He₂³⁺ at a bond length of 1, lowest πg state: a short moment bootstrap, with its complete proof

An electron moves around two fixed nuclei on the z axis: A, of charge 2, at z = −0.5, and B, of charge 2, at z = 0.5. Its distances are a from A and b from B. E is the lowest level with angular momentum 1 about the z axis that is odd in z. In atomic units, without the constant Coulomb energy between A and B,
  H = −∇²/2 + V, with V = −2/a − 2/b.
A large variational calculation gives a computed E, which guides the searches but is not used in the proofs. The task is to bound E from both sides without a basis set, by a proof that can be checked by hand.

Use the prolate spheroidal coordinates λ = a + b and μ = a − b, and let p = λ² − μ², so that λ ≥ 1, −1 ≤ μ ≤ 1 and V = −8λ/p. The lowest state is unique and has no nodes beyond those that its symmetry forces, so it is χ times a function of λ and μ that is even in μ, where χ = (x + iy)z. As ∇²χ = 0, ∇²(χf) = χΔf, where Δf = ∇²f + 2∇χ·∇f/χ. Then
  |∇λ|² = 4(λ² − 1)/p, |∇μ|² = 4(1 − μ²)/p, ∇λ·∇μ = 0, Δλ = 24λ/p − 8/(λp), Δμ = 8/(μp) − 24μ/p.

Let ψ be the lowest state, ⟨X⟩ the mean of X with weight |ψ|², and g = ∇ ln(ψ/χ). For any function f, ⟨f(H − E)⟩ = 0, which after integrating by parts reads
  ⟨f|g|²/2 + f(V − E) − Δf/4⟩ = 0.
For any vector field Y, integrating by parts gives
  ⟨Y·g + div Y/2⟩ = 0,
where div includes the weight |χ|², so that div(h∇v) = ∇h·∇v + hΔv. Here Y and ∇f must stay bounded near the charges, have no jumps, and grow at most like a power, so that no boundary term is left. The bootstrap keeps a few of these identities, forgets that they come from a wave function, and allows any probability distribution of the configuration and of g that satisfies them. The bound is the lowest energy of any allowed distribution. An identity that this distribution already satisfies can't improve it alone. One that it violates may not either, if other distributions tie with it. To prove a bound, add the identities with multipliers, so that f and Y become sums. Completing the square in g gives
  ⟨f(V − E) − Δf/4 + div Y/2 − |Y|²/(2f)⟩ ≤ 0, provided that f ≥ 0.
So if the function in these brackets is nowhere negative with E₀ in place of E, then (E − E₀)⟨f⟩ ≥ 0, and E ≥ E₀. “Proved” means that this was verified rigorously for all configurations by Bernstein subdivision. Proved bounds are rounded outwards, the window comes from the printed bounds, and its percentage is rounded up. Limits are for ε → 0⁺, and a vanishing probability can still add to a mean that is large there. The distributions are rounded, so they meet even the kept identities only to within about 3% of their terms.

Each round scans a list of 9 simple identities for single additions, taking each f with its matching Y. It also looks for groups, by adding all the identities up to some degree and, if they gain, dropping the least useful in turn. It sets aside additions that gain too little, are numerically doubtful, or would make more than 8 identities in all. Of the rest it keeps the one with the largest estimate of ln(old gap/new gap)/(n + 1), even if another has a better bound. Here n is the number of identities added, and the gap is to the computed E. Any other additions shown are picked afterwards, and only if their bounds are worse and don't nearly tie. The tests on the distributions also come afterwards, and play no part in the choice.

Start with (1) and (2):
  (1) f = 1: ⟨|g|²⟩/2 − 8⟨λ/p⟩ − E = 0.
  (2) Y = ∇λ: ⟨∇λ·g⟩ + 12⟨λ/p⟩ − 4⟨1/(λp)⟩ = 0.
With f = 1 and Y = ∇λ, E ≥ −2 is proved.
The allowed distribution with the lowest energy is about this one (computed), which no wave function has:
  probability 1 at λ = 1/ε + 1, μ = 0 (far away, in the midplane), with g = −∇λ
  probability ε at λ = 1 + ε, μ = 1 (at B), with g = −∇λ

Round 1. Some of the candidate identities, tested on this distribution with E = −2:
  (3) Y = μ∇μ: ⟨μ∇μ·g⟩ + 6⟨1/p⟩ − 14⟨μ²/p⟩ = 0.
    Here the left side is 0 + 3.00 − 7.00 ≈ −4.00.
  (4) f = μ²: ⟨μ²|g|²⟩/2 − 6⟨1/p⟩ + 14⟨μ²/p⟩ − 8⟨λμ²/p⟩ − E⟨μ²⟩ = 0.
    Here the left side is 0 − 3.00 + 7.00 − 4.00 + 0 ≈ 0.00.
  (5) Y = μ²∇λ: ⟨μ²∇λ·g⟩ + 12⟨λμ²/p⟩ − 4⟨μ²/(λp)⟩ = 0.
    Here the left side is 0 + 6.00 − 2.00 ≈ 4.00.
  (6) f = λ: ⟨λ|g|²⟩/2 + 2⟨1/(λp)⟩ − 6⟨λ/p⟩ − 8⟨λ²/p⟩ − E⟨λ⟩ = 0.
    Here the left side tends to +∞.
Adding identities to those kept so far would give (computed):
  (3): E ≥ −1.58
  (4) and (5): E ≥ −1.59
  (6): E ≥ −1.04
  (5): no gain (meaning under about 1% of what is left to gain)
Keep (6). With f = 1 + 0.1λ and Y = 1.15∇λ, E ≥ −1.036 is proved.
The allowed distribution with the lowest energy is about this one (computed), which no wave function has:
  probability 1 at λ = 4.6, μ = 1 (on the axis, 1.8 from B), with g = −0.788∇λ
  probability 0.11ε at λ = 1 + ε, μ = 1 (at B), with g = −1.05∇λ

Round 2. Some of the candidate identities, tested on this distribution with E = −1.036:
  (3) as above.
    Here the left side is 0 + 0.63 − 1.46 ≈ −0.83.
Adding identities to those kept so far would give (computed):
  (3): E ≥ −0.991
Keep (3). The optimum is near f = 1 + 0.0893λ and Y = 1.07∇λ − 0.101μ∇μ.
One more round was tried, but did not end in a better proved bound. The best bound proved along the way, by Bernstein subdivision, is E ≥ −0.994, with f = 1 + 0.09λ and Y = 1.08∇λ − 0.1μ∇μ.

For a short proof, settle for E₀ = −1. Try larger and larger scales for the multipliers, rounding them to whole numbers one at a time and optimizing the rest again. The shortest proof found has f = 36 + 3λ and Y = 38∇λ − 3μ∇μ. Then
  Δf = 24(3λ − 1/λ)/p
  div Y = −4(76/λ + 9 − 228λ − 21μ²)/p
  |Y|² = 5776(λ² − 1)/p + 36μ²(1 − μ²)/p
  U = f(V − E₀) − Δf/4 + div Y/2 = −(146/λ + 18 − 150λ − 36p + 24λ² − 3λp − 42μ²)/p
No term of f is negative, so it remains to show that 2fU ≥ |Y|². Multiply by D = λ(λ² − μ²), which is positive:
  2DU = −292 − 36λ + 300λ² + 24λ³ + 12λμ² + 6λ⁴ − 6λ²μ²
  D|Y|² = −5776λ + 5776λ³ + 36λμ² − 36λμ⁴
  N = D(2fU − |Y|²) = −10512 + 3604λ + 10692λ² − 4012λ³ + 396λμ² + 288λ⁴ − 180λ²μ² + 18λ⁵ − 18λ³μ² + 36λμ⁴
N/(Df²) is lowest near λ = 4.9, μ = 1, so try simple squares, including some that are small there, along with factors that can't be negative in any configuration, and choose among them by linear programming:
  N = 422(5 − λ)²(λ² − 1) + 35λ(4 − λ)²(λ² − 1)/2 + 5λ(5 − λ)²(λ − 1) + λμ²(18 − λ²)²/2 + λ⁵(1 − μ²)/2 + 211λ(1 − μ²)(λ − 1) + 38 + 38λ² + λ³/2 + 23λμ² + λ⁴ + 31λ²μ² + 36λμ⁴
In the final forms, every term is a product of squares and of factors that are nonnegative in the allowed ranges, so N ≥ 0 everywhere, and E ≥ −1.

For an upper bound, try ψ = χP exp(−S), with S = αλ and P a polynomial. With the parameters optimized (computed), a constant polynomial gives −0.9062. Add up to three more terms, one at a time, for as long as each closes at least 5% of the gap to the computed E and leaves the working short.
For the first of them, seven candidates are tried. The best, and a few of those that do clearly worse, would give:
  λ²: −0.9067
  λ²μ²: −0.9064
  μ⁴: −0.9063
Keep λ².
The other six are tried for the next term, and are listed in the same way:
  λ³: −0.90666
  λ²μ²: −0.90672
  λμ²: −0.90675
Keep λμ².
The other five are tried for the next term, and are listed in the same way:
  μ⁴: −0.9067
  μ²: −0.9068
  λ³: −0.9067
Keep μ².

Take S = 9λ/11 and P = 156 + 3λ² + λμ² + 3μ². By the variational principle E ≤ ⟨WP² + |∇P|²/2⟩/⟨P²⟩, where ⟨X⟩ is now the mean of X with weight |χ|² exp(−2S). Here
  W = V + ΔS/2 − |∇S|²/2 = −2(198/λ − 81 − 110λ + 81λ²)/(121p)
  P² = 24336 + 936λ² + 936μ² + 312λμ² + 9λ⁴ + 18λ²μ² + 9μ⁴ + 6λ³μ² + 6λμ⁴ + λ²μ⁴
  |∇P|²/2 = −2(36λ² − 36μ² − 12λμ² − 36λ⁴ − 4λ²μ² + 37μ⁴ − 12λ³μ² + 24λμ⁴ + 3λ²μ⁴)/p
The volume element times |χ|² is proportional to λ²μ²(1 − μ²)(λ² − 1)(λ² − μ²), with μ from 0 to 1 and λ from 1 to ∞. Every integrand is then a polynomial times exp(−kλ), and the integrals Aₙ of λⁿ exp(−kλ) obey Aₙ = A₀ + nAₙ₋₁/k.
With the exact means, ⟨P²⟩ ≈ 53448 and ⟨WP² + |∇P|²/2⟩ ≈ −48464, which proves E ≤ −0.9067.

Together, −1 ≤ E ≤ −0.9067, a window of 0.0933. The continuum for this symmetry starts at 0, so the state is bound, and the window is at most 11% of its binding energy.